Relaxation of a shock in a biased exclusion process with up to 4 particles a site

A particle hops from a site with a to a neighbour with b at rate u(a)v(b) times 9/10 to the right and 1/10 to the left, where u(1…4) = 1, 2, 2, 2 and v(0…3) = 2, 2, 2, 1. Detailed balance makes minus the generator similar to a symmetric H = Σhᵢ on the infinite chain. Bound Δ, the infimum of its positive spectrum over finite changes to the empty chain, the full chain and the kink that is empty on the left and full on the right.

All bounds are rounded outwards (lower ones down, upper ones up). The percentage width comes from the printed bounds, as does the percentage after “at least”, which is rounded down.

By occupations, minus the generator has these nonzero blocks on one bond:
01 10 (and 1 more with this spectrum): [[1,−1], [−9,9]]/5, eigenvalues 0, 2
02 11 20 (and 1 more with this spectrum): [[2,−2,0], [−9,10,−1], [0,−18,18]]/5, eigenvalues 0, 2, 4
03 12 21 30 (and 1 more with this spectrum): [[2,−2,0,0], [−9,11,−2,0], [0,−18,19,−1], [0,0,−18,18]]/5, characteristic polynomial x(25x³ − 250x² + 773x − 728), eigenvalues 0, 1.81, 3.28, 4.91
04 13 22 31 40: [[4,−4,0,0,0], [−9,13,−4,0,0], [0,−36,40,−4,0], [0,0,−36,37,−1], [0,0,0,−36,36]]/10, eigenvalues 0, 1.15, 2.71, 3.79, 5.35
The largest eigenvalue of any block is at most 27/5. The slowest blocks on two bonds are
001 010 100 (and 1 more with this spectrum): [[1,−1,0], [−9,10,−1], [0,−9,9]]/5, eigenvalues 0, 7/5, 13/5
002 011 020 101 110 200 (and 1 more with this spectrum): [[2,−2,0,0,0,0], [−9,11,−1,−1,0,0], [0,−18,20,0,−2,0], [0,−9,0,10,−1,0], [0,0,−9,−9,19,−1], [0,0,0,0,−18,18]]/5, eigenvalues 0, 7/5, 13/5, 14/5, 4, …
3 particles (and 1 more with this spectrum): eigenvalues 0, 1.31, 2.50, 2.69, 3.32, …
4 particles (and 1 more with this spectrum): eigenvalues 0, 0.968, 2.12, 2.40, 3.08, …
5 particles (and 1 more with this spectrum): eigenvalues 0, 1.53, 2.10, 2.71, 3.01, …
6 particles: eigenvalues 0, 1.82, 2.01, 2.75, 3.21, …

Upper bounds. A lone particle or hole has the band w(1 − (3/5)cos k), with w = 2, so Δ ≤ 4/5. A kink's sector has exactly one zero mode, so by min–max the second level of any truncation is at least Δ. The configurations …0044…, …001344…, …0010344…, …002244…, …0014344… give [[4,−4,0,0,0], [−9,17,−2,−4,−2], [0,−18,26,0,0], [0,−36,0,48,0], [0,−18,0,0,26]]/10, whose lowest level is about 0.0586 and whose second is at most 1.22. A droplet, a few particles in the empty chain or holes in the full one, has no zero mode, so its first level counts. It is taken up to translation, at k = 0. Keeping more and more configurations, and leaving out sectors that repeat a last bound:
sector of | configurations kept | Δ ≤ | seconds, including any abandoned larger truncations
…0044… | 5, 23, 226 | 1.22, 0.846, 0.7423 | 0.6
…00144… | 7, 29, 272 | 1.82, 1.17, 0.887 | 0.7
…00244… | 8, 32, 290 | 1.85, 1.23, 0.911 | 0.7
…00200… | 3, 5, 9, 15, 31 | 1.93, 1.72, 1.64, 1.62, 1.61 | 0.04
…00300… | 6, 15, 45, 120, 496 | 2.78, 2.55, 2.45, 2.42, 2.41 | 1
…00400… | 7, 22, 95, 372 | 3.32, 3.11, 3.04, 3.03 | 1
…004100… | 12, 45, 238 | 3.62, 3.32, 3.30 | 1
…440344… | 12, 45, 238 | 3.43, 3.32, 3.30 | 1

Lower bounds. Let εₘ be the least nonzero level of m consecutive terms with open ends. Terms more than 1 apart commute, so their products are ≥ 0, and ‖h‖ ≤ 27/5. Squaring the block and adding its translates, as Knabe did, then gives Δ ≥ (mεₘ − 27/5)/(m − 1), which no length below makes positive. More flexibly, a semidefinite program makes Σᵢⱼhᵢhⱼ/(m − |i − j|) − γΣhᵢ/m + Y⊗1 − 1⊗Y ≥ 0 on the block, where Y acts on the excited states of m − 1 terms, within each class of strings that they connect. Over all translates Y cancels and only distant products are missing, so H² ≥ γH and Δ ≥ γ.
m | largest matrix | εₘ ≥ | particles in it | unknowns in Y | γ | seconds
2 | 19 | 0.9681 | 4 | 30 | 0.716 | 0.09
3 | 85 | 0.8485 | 8 | 813 | 0.7340 | 1
4 | 381 | 0.8098 | 8 | – | not run | 0.6

What mattered at m = 3. Each version of that inequality is limited by a worst block state (uncertified), whose products at distance 0, 1, … add up to about the best γ, in units of its energy. With Y = 0 it has 14, 72, 14% of its energy on successive terms, whereas Y forces equal shares.
version | % of its energy in the leading parts of h, by particles n on the bond | products by distance | γ
Y = 0 | n = 4: 70, n = 1: 11, n = 7: 11, n = 2: 3, the rest: 5 | 1.403, −0.813, 0.006 | 0.595
no products beyond distance 1 | n = 4: 50, n = 1: 22, n = 7: 22, n = 2: 2, the rest: 4 | 1.575, −0.855 | 0.719
full | n = 4: 48, n = 1: 23, n = 7: 23, n = 2: 2, the rest: 4 | 1.587, −0.857, 0.004 | 0.7340

So 0.7340 ≤ Δ ≤ 0.7423, a width of 1.1% of the upper bound. The sector of …0044… therefore has a level at least 7.2% below the lone particle's and hole's bands.